Casimir bounds for Fe₁₂ as a 12-site fragment of the face-centred cubic lattice

All 12 sites are Fe³⁺ (s = 5/2). H = Σ J Sᵢ·Sⱼ over 29 bonds (model values, cm⁻¹):
J = 60 on 1–6, 2–5, 4–6, 5–7, 5–9, 5–11, 6–8, 6–12
J = 20 on 1–2, 1–3, 1–4, 1–5, 1–8, 2–7, 2–8, 3–6, 3–8, 4–5, 4–9, 4–10, 4–12, 5–8, 5–12, 6–10, 7–11, 8–12, 9–11, 9–12, 10–12
Bound E₀, the lowest of its 2.2×10⁹ energies, by splitting H into solvable pieces.

Bounds are rounded outwards (lower ones down, upper ones up). Gaps, the slack and its shares come from the printed numbers.

If H is a sum of pieces, E₀ is at least the sum of their lowest eigenvalues. S(A) sums the spins on the sites A, so S(A)² = Σ s(s+1) + 2Σ Sᵢ·Sⱼ. Two such spins of sizes a and b, coupled to c (written a ⊗ b → c), have S(A)·S(B) = [c(c+1) − a(a+1) − b(b+1)]/2. Images are under the 4 symmetries generated by (1 4)(2 9)(3 10)(7 11)(8 12) and (1 8)(4 12).

Minimizing each bond, E₀ ≥ −21×20×(5/2)×(5/2 + 1) − 8×60×(5/2)×(5/2 + 1) = −7875. That would need S₅·S(1,2,4,7,8,9,11,12) = −8×8.75 = −70, below its minimum −52.5.

A star is a site with some of its neighbours. A linear program shares the couplings among stars:
  10 S₅·S(1,2,4,7,8,9,11,12) ≥ −10×(5/2)×(20 + 1) = −525
  10 S₁·S(2…6,8) ≥ −10×(5/2)×(15 + 1) = −400; likewise S₄·S(1,5,6,9,10,12), S₈·S(1,2,3,5,6,12) and S₁₂·S(4,5,6,8,9,10)
  10 S₆·S(1,3,4,8,10,12) ≥ −10×(5/2)×(15 + 1) = −400
  10 S₂·S(1,5,7,8) ≥ −10×(5/2)×(10 + 1) = −275; likewise S₉·S(4,5,11,12)
  40 S₅·S(2,7,9,11) ≥ −40×(5/2)×(10 + 1) = −1100
  40 S₆·S(1,4,8,12) ≥ −40×(5/2)×(10 + 1) = −1100
  10 S₃·S(1,6,8) ≥ −10×(5/2)×(15/2 + 1) = −212.5; likewise S₁₀·S(4,6,12)
  10 S₇·S(2,5,11) ≥ −10×(5/2)×(15/2 + 1) = −212.5; likewise S₁₁·S(5,7,9)
Pairs in several pieces get their full J: 2×10 = 20 on 1–2, 1–3, 1–4, 1–5, 1–8, 2–7, 3–6, 7–11; 40 + 2×10 = 60 on 1–6, 2–5, 5–7 (and pairs equivalent by symmetry). So E₀ ≥ −525 − 4×400 − 400 − 2×275 − 1100 − 1100 − 2×212.5 − 2×212.5 = −6125. No weights do better: ⟨Sᵢ·Sⱼ⟩ = −6.875 on 1–2, 1–6; −7.5 on 1–3, 2–7, 5–7; −6.25 on 1–4, 1–5, 1–8, 2–5, 3–6, 7–11 (and images) obeys all such inequalities at this energy. But it makes S(1,3,6,8)² = 35 + 2×(−2×7.5 − 2×6.875 − 2×6.25) = −47.5, below its minimum 0.

Adding triangles and tetrahedra:
  20 S₆·S(1,4,8,12) ≥ −20×(5/2)×(10 + 1) = −550
  10 S(1,3,6,8)² ≥ 0; likewise S(4,6,10,12)²
  10 S(1,2,5)² ≥ 10×(1/2)×(3/2) = 7.5; likewise S(2,5,8)², S(4,5,9)² and S(5,9,12)²
  10 S(1,4,6)² ≥ 10×(1/2)×(3/2) = 7.5; likewise S(6,8,12)²
  10 S(2,5,7)² ≥ 10×(1/2)×(3/2) = 7.5; likewise S(5,9,11)²
  20 S₅·S(7,11) ≥ −20×(5/2)×(5 + 1) = −300
  10 S(5,7,11)² ≥ 10×(1/2)×(3/2) = 7.5
Pairs in several pieces get their full J: 3×20 = 60 on 1–6, 2–5, 5–7 (and pairs equivalent by symmetry). Subtract the squares' s(s+1) terms, 350×8.75 = 3062.5. So E₀ ≥ −550 + 4×7.5 + 2×7.5 + 2×7.5 − 300 + 7.5 − 3062.5 = −3845. Bicliques such as S(1,8)·S(2,3,5,6) gain nothing.

S(A)², S(B)² and S(A)·S(B) commute, so mixed pieces are solvable too, bonded or not:
  20 S(2,5)·S(1,7,8) + 30 S(2,5)² + 2.5 S(1,7,8)² is least at 2 ⊗ 15/2 → 11/2: 20×(−17) + 30×6 + 2.5×63.75 = −0.625 [2 images]
  45 S₆·S(1,4,8,12) + 5.5 S(1,4,8,12)² is least at 5/2 ⊗ 10 → 15/2: 45×(−27.5) + 5.5×110 = −632.5
  −11 S(1,4)·S(8,12) + 4.5 S(1,4)² + 4.5 S(8,12)² is least at 5 ⊗ 5 → 10: −11×25 + 4.5×30 + 4.5×30 = −5
  20 S₃·S(1,6,8) + 7.5 S(1,6,8)² is least at 5/2 ⊗ 5/2 → 0: 20×(−8.75) + 7.5×8.75 = −109.375 [2 images]
  40 S₅·S(7,11) + 10 S(7,11)² is least at 5/2 ⊗ 5 → 5/2: 40×(−15) + 10×30 = −300
  −5 S₁·S₇ ≥ −5×(5/2)×(5/2) = −31.25; likewise S₄·S₁₁, S₇·S₈ and S₁₁·S₁₂
Pairs in several pieces get their full J: 11 + 9 = 20 on 1–4; 45 + 15 = 60 on 1–6; 5 − 5 = 0 on 1–7; 15 + 11 + 5 − 11 = 20 on 1–8; 11 − 11 = 0 on 1–12; 40 + 20 = 60 on 5–7 (and pairs equivalent by symmetry). Subtract the squares' s(s+1) terms, 240×8.75 = 2100. So E₀ ≥ −2×0.625 − 632.5 − 5 − 2×109.375 − 300 − 4×31.25 − 2100 = −3382.5.

Any state's mean energy bounds E₀ from above. A collinear state with 3, 5, 6, 10 down frustrates 13 bonds and gives −8×375 − 8×125 + 13×125 = −2375. In a coupled state Sᵢ acts as gᵢS(A) (projection theorem), with g = 1 at first. Joining A to B adds the energy K times the product S(A)·S(B), where K = Σ J gᵢgⱼ over the bonds between them:
  Align S(1,4,8,12) to 10: g = 1/4, inner bonds 4×20×6.25 = 500.
  Align S(2,9) to 5: g = 1/2.
  Align S(3,10) to 5: g = 1/2.
  S(1,4,8,12) with S₆, 10 ⊗ 5/2 → 15/2: product (63.75 − 110 − 8.75)/2 = −27.5, K = 4×60×(1/4) = 60, energy −1650; g scales by (110 − 27.5)/63.75 = 22/17 and −5/17.
  S(1,4,6,8,12) with S₁₁, 15/2 ⊗ 5/2 → 10: product (110 − 63.75 − 8.75)/2 = 18.75, K = 0, energy 0; g scales by (63.75 + 18.75)/110 = 3/4 and 1/4.
  S(1,4,6,8,11,12) with S(3,10), 10 ⊗ 5 → 5: product (30 − 110 − 30)/2 = −55, K = 4×20×(33/136)×(1/2) + 2×20×(−15/68)×(1/2) = 90/17, energy −4950/17; g scales by (110 − 55)/30 = 11/6 and −5/6.
  S(1,3,4,6,8,10,11,12) with S(2,9), 5 ⊗ 5 → 5: product (30 − 30 − 30)/2 = −15, K = 4×20×(121/272)×(1/2) + 20×(11/24)×(1/2) = 4565/204, energy −22825/68; g scales by 1/2 and 1/2.
  S(1,2,3,4,6,8…12) with S₇, 5 ⊗ 5/2 → 15/2: product (63.75 − 30 − 8.75)/2 = 12.5, K = 20×(1/4) + 20×(11/48) = 115/12, energy 2875/24; g scales by (30 + 12.5)/63.75 = 2/3 and 1/3.
  S(1,2,3,4,6…12) with S₅, 15/2 ⊗ 5/2 → 5: product (30 − 63.75 − 8.75)/2 = −21.25, K = 4×20×(121/816) + 2×60×(1/6) + 60×(1/3) + 60×(11/72) = 2075/34, energy −1296.875.
So E₀ ≤ 500 − 1650 − 4950/17 − 22825/68 + 2875/24 − 1296.875 < −2953.9, with S = 5.

method | certified E₀ | relative gap to −3067.3
29 bonds | ≥ −7875.0 | 157%
+ 570 stars | ≥ −6125.0 | 99.7%
+ 27 triangles and tetrahedra | ≥ −3845.0 | 25%
+ 82 bicliques | ≥ −3845.0 | 25%
11 pieces as above | ≥ −3382.5 | 10%
best mixed pieces found on pairs, ≤ 6 connected sites, stars or bicliques (0.4 s) | ≥ −3303.1 | 7.7%
SDP, ⟨O†O⟩ ≥ 0 for O linear in the spins (27 moments, <0.1 s) | ≥ −3751.4 | 22%
SDP, O quadratic (726 moments, 0.5 s) | ≥ −3119.9 | 1.7%
collinear | ≤ −2375.0 | 23%
coupled | ≤ −2953.9 | 3.7%
matrix-product state (80 multiplets kept, S = 5, 6 s) | ≤ −3067.3 | 0

Uncertified ⟨Sᵢ·Sⱼ⟩, averaged over images, in the matrix-product state (coupled state in brackets): −4.23 (−3.34) on 1–2, −7.13 (−6.67) on 1–3, 4.68 (6.25) on 1–4, −2.65 (−3.15) on 1–5, −6.46 (−6.88) on 1–6, 6.24 (6.25) on 1–8, −3.15 (−3.54) on 2–5, −0.32 (−0.16) on 2–7, 5.33 (6.07) on 3–6, −6.19 (−5.16) on 5–7, 4.41 (2.86) on 7–11. The last split's slack, −3067.3 + 3382.5 = 315.2, divides among its pieces by how far their means in that state (from unrounded correlations) exceed their minima:
piece | mean | minimum | share with images
20 S(2,5)·S(1,7,8) + 30 S(2,5)² + 2.5 S(1,7,8)² | 72 | −0.625 | 46%
40 S₅·S(7,11) + 10 S(7,11)² | −232 | −300 | 22%
20 S₃·S(1,6,8) + 7.5 S(1,6,8)² | −82 | −109.375 | 17%
−5 S₁·S₇ | −22.3 | −31.25 | 11%
45 S₆·S(1,4,8,12) + 5.5 S(1,4,8,12)² | −626.5 | −632.5 | 2%
−11 S(1,4)·S(8,12) + 4.5 S(1,4)² + 4.5 S(8,12)² | 0.8 | −5 | 2%